An electron in a nanocrystal of tetrahedral symmetry with 22 facets

In nm, the crystal is cut out by x ≤ 5, x + y − z ≤ 7 and 2x + y + z ≤ 13, with their images under permutations of x, y and z and changes of two signs. Bound the lowest eigenvalue λ of the continuum −∇² with hard walls, and the confinement energy 38.1λ/m meV for an effective mass of m = 0.25 electron masses.

Bounds are rounded outwards (lower ones down, upper ones up). Gaps, percentages and energies in meV come from the printed bounds.

facet | copies | corners | area | distance from (0, 0, 0) | copies×area/distance
x = 5 | 6 | (5, −5/2, −1/2), (5, −1/2, −5/2), (5, 5/2, 1/2), (5, 1/2, 5/2) | 12 | 5 | 72/5
x + y − z = 7 | 4 | (5, −1/2, −5/2), (4, −1, −4), (5/2, −1/2, −5), (−1/2, 5/2, −5), (−1, 4, −4), (−1/2, 5, −5/2), (5/2, 5, 1/2), (4, 4, 1), (5, 5/2, 1/2) | 49√3/2 | 7√3/3 | 42
2x + y + z = 13 | 12 | (5, 5/2, 1/2), (4, 4, 1), (13/4, 13/4, 13/4), (4, 1, 4), (5, 1/2, 5/2) | 29√6/8 | 13√6/6 | 261/13

The volume is 120 + 686/3 + 377/2 = 3223/6, and a ball of that volume has a lower level (Faber–Krahn), so λ ≥ 0.3881. A trial state that is constant on scaled copies of the surface gives λ ≤ π²Σ(area/distance)/(3×volume) ≈ π²×76.477/(3×537.17), at most 0.4684.

The section at height z or −z has the area S = 82 − 2z² for 0 ≤ z ≤ 1/2, 80 + 8z − 10z² for 1/2 ≤ z ≤ 1, 265/3 − 26z/3 − 5z²/3 for 1 ≤ z ≤ 5/2, 105 − 22z + z² for 5/2 ≤ z ≤ 13/4, 146/3 + 38z/3 − 13z²/3 for 13/4 ≤ z ≤ 4 and 182 − 54z + 4z² for 4 ≤ z ≤ 5. By Faber–Krahn in the plane it costs at least V = (2.4048255…)²π/S, so the lowest level of −f″ + Vf is a lower bound. With each slab's least V, integrate −f″ + Vf = 0.363f downwards from f(5) = 0:

down to z | largest S | V ≥ | −f′/f
4.75 | 15.75 | 1.15 | 4.07
4.5 | 20.00 | 0.908 | 2.09
4.25 | 24.75 | 0.734 | 1.44
4 | 30.00 | 0.605 | 1.10
3.75 | 35.23 | 0.515 | 0.896
3.5 | 39.92 | 0.455 | 0.751
3.25 | 44.06 | 0.412 | 0.643
3 | 48.00 | 0.378 | 0.557
2.75 | 52.06 | 0.348 | 0.485
2.5 | 56.25 | 0.322 | 0.424
2.25 | 60.40 | 0.300 | 0.369
2 | 64.33 | 0.282 | 0.319
1.75 | 68.06 | 0.266 | 0.273
1.5 | 71.58 | 0.253 | 0.230
1.25 | 74.90 | 0.242 | 0.189
1 | 78.00 | 0.232 | 0.149
0.75 | 80.38 | 0.226 | 0.110
0.5 | 81.50 | 0.222 | 0.073
0.25 | 81.88 | 0.221 | 0.037
0 | 82.00 | 0.221 | 0.00095

With no node and f still growing at the middle, λ ≥ 0.363. Among states even under x ↔ y and x ↔ −y, Liu's Crouzeix–Raviart bound (11008 faces) puts the first two levels above 0.387 and 0.712. Given the second, Lehmann–Goerisch turns each Ritz upper bound into a lower one, here with polynomials on 124 tetrahedra:

degree | functions | lower | upper | gap/upper | time
2 | 148 | 0.407 | 0.428 | 4.9% | 20 ms
3 | 517 | 0.41851 | 0.41923 | 0.17% | 70 ms
4 | 1248 | 0.41886 | 0.41901 | 0.036% | 0.1 s
6 | 4292 | 0.418945 | 0.418963 | 0.0043% | 0.7 s

With 0.418945 ≤ λ ≤ 0.418963, the energy is 63.8472 to 63.8500 meV, of which Faber–Krahn proves 93% and the slices 87%. The lowest level that is odd under x ↔ y lies in [0.82798, 0.82874], by the same method, so it is 62.33 to 62.46 meV higher.